The curvature of the energy in N for the Bose–Hubbard model on the complete graph of five sites

The bonds ⟨ij⟩ are 1–2, 1–3, 1–4, 1–5, 2–3, 2–4, 2–5, 3–4, 3–5, 4–5. N bosons have H = −Σ t(bᵢ†bⱼ + bⱼ†bᵢ) + Σ U nᵢ(nᵢ − 1)/2. With E(N) the lowest eigenvalue, is G = E(N + 1) + E(N − 1) − 2E(N) positive?
  (a) N = 3; t = 3; U = −2
  (b) N = 3; t = 1; U = 6

Bounds are rounded outwards (lower ones down, upper ones up). Percentages come from the rounded numbers as printed.

(a) Take N = 2. Use the symmetric wavefunction ψ of the N positions, labelled by the sites' occupations. A hop from a site with n bosons then carries a factor n. No off-diagonal element is positive, so by Perron–Frobenius some ground state is nonnegative and has every symmetry. Up to the site permutations (1 2 3 4 5) and (1 2), the amplitudes (with their weights) are ψ₁ on 20000 (5), ψ₂ on 11000 (20). The weight w counts the configurations that share an amplitude, times N!/Π nᵢ!. H is symmetric for the squared norm Σ wψ², and ⟨H⟩ = Σ wψ(Hψ)/Σ wψ². On the amplitudes, H acts as
  (Hψ)₁ = −2ψ₁ − 24ψ₂
  (Hψ)₂ = −6ψ₁ − 18ψ₂
For any positive ψ, the lowest level is a weighted average of the entry-by-entry ratios Hψ/ψ, as the overlap of ψ with that nonnegative ground state shows. So the least ratio is a lower bound (Barta), while ⟨H⟩ is an upper bound. ψ = (15, 14) gives Hψ = (−366, −342), with ratios of about −24.4, −24.43. The least gives E(2) ≥ −171/7 ≥ −24.4286, and ⟨H⟩ = (−27450 − 95760)/(1125 + 3920) ≤ −24.4222.

Take N = 3. The amplitudes (with their weights) are ψ₁ on 30000 (5), ψ₂ on 21000 (60), ψ₃ on 11100 (60). Now
  (Hψ)₁ = −6ψ₁ − 36ψ₂
  (Hψ)₂ = −3ψ₁ − 17ψ₂ − 18ψ₃
  (Hψ)₃ = −18ψ₂ − 18ψ₃
ψ = (35, 30, 28) gives Hψ = (−1290, −1119, −1044), with ratios of about −36.86, −37.3, −37.29. The least gives E(3) ≥ −373/10 = −37.3, and ⟨H⟩ = (−225750 − 2014200 − 1753920)/(6125 + 54000 + 47040) ≤ −37.2684.

Take N = 4. The amplitudes (with their weights) are ψ₁ on 40000 (5), ψ₂ on 31000 (80), ψ₃ on 22000 (60), ψ₄ on 21100 (360), ψ₅ on 11110 (120). Now
  (Hψ)₁ = −12ψ₁ − 48ψ₂
  (Hψ)₂ = −3ψ₁ − 15ψ₂ − 9ψ₃ − 27ψ₄
  (Hψ)₃ = −12ψ₂ − 4ψ₃ − 36ψ₄
  (Hψ)₄ = −6ψ₂ − 6ψ₃ − 26ψ₄ − 12ψ₅
  (Hψ)₅ = −36ψ₄ − 12ψ₅
ψ = (20, 16, 15, 14, 13) gives Hψ = (−1008, −813, −756, −706, −660), with ratios of about −50.4, −50.81, −50.4, −50.43, −50.77. The least gives E(4) ≥ −813/16 = −50.8125, and ⟨H⟩ = (−100800 − 1040640 − 680400 − 3558240 − 1029600)/(2000 + 20480 + 13500 + 70560 + 20280) ≤ −50.5415.

Hence G ≥ −50.8125 − 24.4286 − 2·(−37.2684) = −0.7043 and G ≤ −50.5415 − 24.4222 − 2·(−37.3) = −0.3637, a range of 80% of the uncertified numerical value −0.427. So G < 0, and N = 3 minimizes E − μN at no chemical potential μ.

(b) Take N = 2. Up to the site permutations (1 2 3 4 5) and (1 2), the amplitudes (with their weights) are ψ₁ on 20000 (5), ψ₂ on 11000 (20). Now
  (Hψ)₁ = 6ψ₁ − 8ψ₂
  (Hψ)₂ = −2ψ₁ − 6ψ₂
ψ = (20, 33) gives Hψ = (−144, −238), with ratios of about −7.2, −7.21. The least gives E(2) ≥ −238/33 ≥ −7.2122, and ⟨H⟩ = (−14400 − 157080)/(2000 + 21780) = −8574/1189 ≤ −7.2111.

Take N = 3. The amplitudes (with their weights) are ψ₁ on 30000 (5), ψ₂ on 21000 (60), ψ₃ on 11100 (60). Now
  (Hψ)₁ = 18ψ₁ − 12ψ₂
  (Hψ)₂ = −ψ₁ + ψ₂ − 6ψ₃
  (Hψ)₃ = −6ψ₂ − 6ψ₃
ψ = (7, 16, 27) gives Hψ = (−66, −153, −258), with ratios of about −9.43, −9.56, −9.56. The least gives E(3) ≥ −153/16 = −9.5625, and ⟨H⟩ = (−2310 − 146880 − 417960)/(245 + 15360 + 43740) ≤ −9.5568.

Take N = 4. The amplitudes (with their weights) are ψ₁ on 40000 (5), ψ₂ on 31000 (80), ψ₃ on 22000 (60), ψ₄ on 21100 (360), ψ₅ on 11110 (120). Now
  (Hψ)₁ = 36ψ₁ − 16ψ₂
  (Hψ)₂ = −ψ₁ + 15ψ₂ − 3ψ₃ − 9ψ₄
  (Hψ)₃ = −4ψ₂ + 12ψ₃ − 12ψ₄
  (Hψ)₄ = −2ψ₂ − 2ψ₃ − 2ψ₄ − 4ψ₅
  (Hψ)₅ = −12ψ₄ − 4ψ₅
ψ = (3, 6, 9, 14, 24) gives Hψ = (12, −66, −84, −154, −264), with ratios of about 4, −11, −9.33, −11, −11. The least gives E(4) ≥ −11, and ⟨H⟩ = (180 − 31680 − 45360 − 776160 − 760320)/(45 + 2880 + 4860 + 70560 + 69120) ≤ −10.9404.

Hence G ≥ −11 − 7.2122 − 2·(−9.5568) = 0.9014 and G ≤ −10.9404 − 7.2111 − 2·(−9.5625) = 0.9735, a range of 7.5% of the numerical value 0.957. So G > 0, and at any chemical potential μ strictly between −2.3446 and −1.4432, E − μN is lower at N = 3 than at 2 or 4.